Weighted clusters for the spin-1/2 Heisenberg model in a field on the star lattice with the short diagonals of its dodecagons, J = (1, 1, 1), h = 1.5

Spins 1/2 sit on the infinite star lattice with the short diagonals of its dodecagons. Its 2D cell has six sites (A1 to A6), and A6(0,−1) is A6 shifted by (0,−1) cells. Each cell's 21 bonds form three symmetry classes:
class 1, J₁ = 1: A1–A2, A1–A4, A2–A4, A3–A5, A3–A6, A5–A6 (making triangles)
class 2, J₂ = 1: A1–A6(0,−1), A2–A5(−1,0), A3–A4 (making dimers)
class 3, J₃ = 1: A1–A3, A1–A3(0,−1), A1–A5(−1,0), A1–A5(0,−1), A2–A3, A2–A3(−1,0), A2–A6(−1,0), A2–A6(0,−1), A4–A5, A4–A5(−1,0), A4–A6, A4–A6(0,−1) (short diagonals, making a connected net)
H = Σ J Sᵢ·Sⱼ − h Σ Sᶻᵢ counts each bond once, with h = 1.5 and ħ = 1. Bound the ground-state energy per site, e.

Bounds are rounded outwards (lower ones down, upper ones up). Unless stated otherwise, gaps and percentages come from the printed numbers.

Let c₁, c₂, c₃ be the means of ⟨S·S⟩ over each class and m that of ⟨Sᶻ⟩ over the sites. Then e = c₁ + 0.5 c₂ + 2c₃ − 1.5 m. Let each bond take the field (3/14)|J| from each end. One bond splits by its total Sᶻ, with levels −0.75, 0.25, 1/28, 13/28. Term by term, e ≥ −(7/2) × 0.75 = −2.6250.

Any state bounds e from above. These repeat a unit along the given cell vectors, perhaps with commuting or disjoint gates on top, so that interval arithmetic can evaluate them on the infinite lattice.
optimized unit | repeated by | e ≤
24 unentangled spins | (2,−4) (1,0) | −0.4952
six spins with 21 commuting gates exp(−iθSᶻSᶻ), one a bond, in local axes | (1,0) (0,1) | −0.6238
one 12-site cluster | (1,0) (1,−2) | −0.6092
one 14-site and one 10-site cluster joined by four 4-site gates | (2,−4) (1,0) | −0.6350

For Anderson's cluster bound, spread one cell's total couplings, 6 for c₁, 3 for c₂, 12 for c₃ and −9 for m, over the matching terms in a cluster, to make an operator W. Averaged over its symmetry copies, ⟨W⟩ = 6e in the ground state, so e ≥ λ/6 for its lowest eigenvalue λ. The weights can be tuned, and other terms added with weights that cancel over equivalent places, since neither changes that average. These are six of 50 clusters tried with tuned weights, each the best trade-off of bound and simplicity in its size range, except V, picked as a weaker contrast:
I, a triangle with two of its nine neighbours: A1, A3, A4, A2, A2(1,0)
II, a triangle with four of its nine neighbours: A1, A3, A4, A2, A6(0,−1), A5(−1,0), A5
III, a triangle with six of its nine neighbours: A1, A3, A4, A2, A6(0,−1), A5, A6, A5(−1,0), A2(1,0)
IV, a triangle with its nine neighbours: A1, A3, A4, A2, A6(0,−1), A5, A6, A5(−1,0), A2(1,0), A1(0,1), A5(0,−1), A3(0,−1)
V, a class-1 triangle with its nine neighbours: A1, A2, A4, A3, A5(−1,0), A6(0,−1), A5, A6, A3(−1,0), A3(0,−1), A5(0,−1), A6(−1,0)
VI, a class-1 bond with its eight neighbours and four further sites: A1, A2, A4, A3, A5(−1,0), A6(0,−1), A3(−1,0), A3(0,−1), A5(0,−1), A6(−1,0), A4(−1,0), A4(0,−1), A1(−1,1), A2(1,−1)

The table has certified lower bounds on e, with the number of free weights in brackets. The gap is from a row's best bound to the best trial state's energy, relative to that energy's magnitude, 0.6350.
cluster | sites | bonds by class | equal weights | tuned weights | added pair terms | added three-site terms | gap | seconds
I | 5 | 3+1+3 | −1.1454 | −0.9094 (8) | −0.9027 (16) | −0.9018 (23) | 42% | 0.3
II | 7 | 4+3+7 | −0.9520 | −0.8243 (17) | −0.8237 (43) | −0.8006 (117) | 26% | 1
III | 9 | 6+4+10 | −0.8569 | −0.7664 (25) | −0.7579 (77) | not run | 19% | 2
IV | 12 | 9+5+14 | −0.8711 | −0.7439 (36) | −0.7340 (134) | not run | 16% | 37
V | 12 | 12+3+12 | −1.0145 | −0.7528 (5) | −0.7516 (11) | −0.7370 (33) | 16% | 9
VI | 14 | 9+7+18 | −0.7909 | −0.7317 (22) | −0.7195 (82) | not run | 13% | 69
On VI, tuned weights close 38% of the gap from −0.7909 and added pair terms 7.8%.

Number the sites of V from 1 to 12. Each row's terms share its weight evenly.
for | terms | equal weight | mean in a ground state of that W | tuned weight
c₁ | 1–2, 1–3, 2–3 | 1.5 | 0.156 | 4.08
c₁ | 4–7, 4–8, 5–9, 5–12, 6–10, 6–11 | 3 | 0.206 | 1.32
c₁ | 7–8, 9–12, 10–11 | 1.5 | 0.250 | 0.6
c₂ | 1–6, 2–5, 3–4 | 3 | −0.282 | 3
c₃ | 1–4, 1–5, 2–4, 2–6, 3–5, 3–6 | 6 | −0.332 | 7.36
c₃ | 1–10, 1–11, 2–9, 2–12, 3–7, 3–8 | 6 | −0.371 | 4.64
m | 1, 2, 3 | −2.25 | −0.293 | −5.47
m | 4, 5, 6 | −2.25 | 0.395 | −2.45
m | 7, 8, 9, 10, 11, 12 | −4.5 | 0.449 | −1.08
Equal weights let m be −0.293 on site 1 but 0.449 on the equivalent site 7. Tuning gives these two terms the weights −1.8 and −0.18, and both means become 0.119 in a mixture of the tuned W's lowest states. For total Sᶻ = 0, 1, 2, 3, 4, W's lowest levels are −4.5119, −4.5171, −4.5181, −4.5080, −3.7256, and no other sector goes below the least of them. With these rounded weights, interval Cholesky factorization proves W ≥ −4.5181, so e ≥ −0.7531. The table's −0.7528 comes from a separate certificate, with the weights tuned to seven decimals.

That optimum still tells apart operators that the lattice makes equivalent. Added terms equalize the sets (a) and (b) in turn, each the best of up to four tried, using three of the six further free weights.
set | added terms | mean just before its turn | weight
(a) | Sᶻ₁Sᶻ₂, Sᶻ₁Sᶻ₃, Sᶻ₂Sᶻ₃ | 0.023 | 0.29
(a) | Sᶻ₄Sᶻ₇, Sᶻ₄Sᶻ₈, Sᶻ₅Sᶻ₁₂, Sᶻ₅Sᶻ₉, Sᶻ₆Sᶻ₁₀, Sᶻ₆Sᶻ₁₁ | 0.012 | −0.61
(a) | Sᶻ₇Sᶻ₈, Sᶻ₉Sᶻ₁₂, Sᶻ₁₀Sᶻ₁₁ | 0.022 | 0.32
(b) | SˣSˣ + SʸSʸ on 1–4, 1–5, 2–4, 2–6, 3–5, 3–6 | −0.186 | 1.19
(b) | SˣSˣ + SʸSʸ on 1–10, 1–11, 2–9, 2–12, 3–7, 3–8 | −0.194 | −1.19
The nine earlier weights are now 3.96, 1.56, 0.48, 3, 6.51, 5.49, −5.54, −2.22, −1.24. With this rounding, W ≥ −4.5097, so e ≥ −0.7517, a gain of 0.0014. With unrounded weights, the two steps bring 42% and 58% of the gain. The table's −0.7516 comes from a separate certificate, with all eleven free weights tuned to seven decimals.

The best lower bound is the table's entry for VI with added pair terms, whose certificate isn't printed. So −0.7195 ≤ e ≤ −0.6350, which is 0.1398 to 0.2243 below the unentangled state's −0.4952.
uncertified mean | optimum of cluster VI | best trial state | difference × coefficient in e
c₁ | 0.0487 | 0.1907 | 0.1420
c₂ | −0.1514 | −0.2762 | −0.0624
c₃ | −0.2632 | −0.2591 | 0.0082
m | 0.1106 | 0.1129 | −0.0035
The last column adds up to 0.0843, which differs from cluster VI's gap of 0.0845 owing to rounding.

Retuning cluster IV, without added terms, at other values of h gives these bounds, beside its uncertified means:
h | e ≥ | c₁ | c₂ | c₃ | m
0 | −0.6562 | 0.07 | −0.21 | −0.31 | 0.00
0.5 | −0.6672 | 0.07 | −0.21 | −0.31 | 0.04
1 | −0.6978 | 0.07 | −0.19 | −0.29 | 0.08
2 | −0.8063 | 0.06 | −0.14 | −0.26 | 0.14
2.5 | −0.8885 | 0.08 | −0.10 | −0.22 | 0.19
3.5 | −1.1165 | 0.11 | −0.03 | −0.13 | 0.27
Used as a trial state at another h, the original ground state has energy e + (−m)(h − 1.5), which can't be below that row's bound. Since e ≤ −0.6350, h = 3.5 gives m ≤ (−1.1165 + 0.6350)/(−2) ≤ 0.241 and h = 0 gives m ≥ (−0.6562 + 0.6350)/1.5 ≥ −0.015.